Extinction rate of a population with splitting and coalescence

Each site of an infinite chain is empty (0) or holds a particle (1). Strings of adjacent sites change as follows:
1 → 0 at rate 1
010 → 101 at rate 0.25
11 → 10 and 11 → 01 at rate 1.5 each
Bound the gap α above the empty state: the supremum of the rates at which the mean particle number decays exponentially from every finite start.

Bounds are rounded outwards (lower ones down, upper ones up). Percentages come from the printed bounds.

Let [w] count the occurrences of a pattern w, with * for any site, and let a prime denote the expected rate of change. Empty sites can be eliminated, as in [10] = [1] − [11]. Then
[1]′ = −0.75[1] − 3.5[11] + 0.25[111]
[11]′ = −5[11] + 0.5[1*1] − 3.5[111] − 0.25[1*11] − 0.25[11*1] + 0.5[1111]
[1*1]′ = 0.25[1] − 0.5[11] − 2.5[1*1] − 2.25[111] + 0.5[1**1] − 1.5[1*11] − 1.5[11*1] − 0.5[1111] − 0.25[1**11] + 0.25[1*111] − 0.25[11**1] + 0.25[111*1]
[111]′ = −9[111] + 0.25[1*11] + 0.25[11*1] − 3.5[1111] − 0.5[11*11] + 0.5[11111]

Lower bounds. These equations need not close. It is enough to find a combination F, at least a multiple of the particle number, with F′ ≤ −γF in every finite configuration; then α ≥ γ.
- F = [1] has F′ = −0.75[1] − 3.5[11] + 0.25[111]. On the configurations 1, 11, 101, 111, 1001, 1011, 1101, 1111, −F′/F is 0.75, 2.50, 0.75, 3.00, 0.75, 1.92, 1.92, 3.25. In general −F′ − 0.75F = 3.25[11] + 0.25[011] ≥ 0, so α ≥ 0.75.
- F = 12[1] − 7[11] − 2[1*1] + 3[111] = 6[1] + 3[01] + 2[001] + [010] has F′ = −9.5[1] − 6[11] + 1.5[1*1] + 5[111] − [1**1] + 5.5[1*11] + 5.5[11*1] − 13[1111] + 0.5[1**11] − 0.5[1*111] + 0.5[11**1] − 1.5[11*11] − 0.5[111*1] + 1.5[11111]. On the configurations 1, 11, 101, 111, 1001, 1011, 1101, 1111, −F′/F is 0.79, 1.47, 0.80, 1.48, 0.83, 1.06, 1.06, 1.59. In general −F′ − 0.79F = 2.75[11] + 0.02[001] + 1.51[111] + 3.9[0011] + 0.5[1001] + 4.4[1100] + 3[1111] + 0.5[00011] + 0.5[01001] + 0.1[01010] + 0.4[11011] ≥ 0, so α ≥ 0.79.

Upper bounds. Ending the process once its particles span more than 3 sites only speeds the decay. The shapes 1, 11, 101, 111 then have the generator G = [[−1.25,0,0.25,0], [5,−5,0,0], [2,0,−2.5,0], [0,5,4,−9]]. The vector f = (19, 23, 24, 26) has −Gf = (17.75, 20, 22, 23) ≤ 0.935f, so α ≤ 0.935. Widths 2, 4, 6, 9, 12 with f optimized give 1.25, 0.835, 0.8076, 0.804902, 0.804822 (the last in 3 s).

An F with F′ ≥ −γF likewise gives α ≤ γ. Linear programs over the patterns up to each length, verified in integers, give:
length | α ≥ | α ≤ | seconds
1 | 0.750 | 4.00 | 0.2
2 | 0.750 | 1.11 | 0.2
3 | 0.7955 | 0.890 | 0.2
4 | 0.8001 | 0.827 | 0.2
5 | 0.80441 | 0.8109 | 0.4
6 | 0.804770 | 0.8066 | 0.7
8 | 0.804810 | 0.80498 | 26

So 0.804810 ≤ α ≤ 0.804822, a width of 0.0015% of the upper bound. Counts of single sites reach 93% of the upper bound.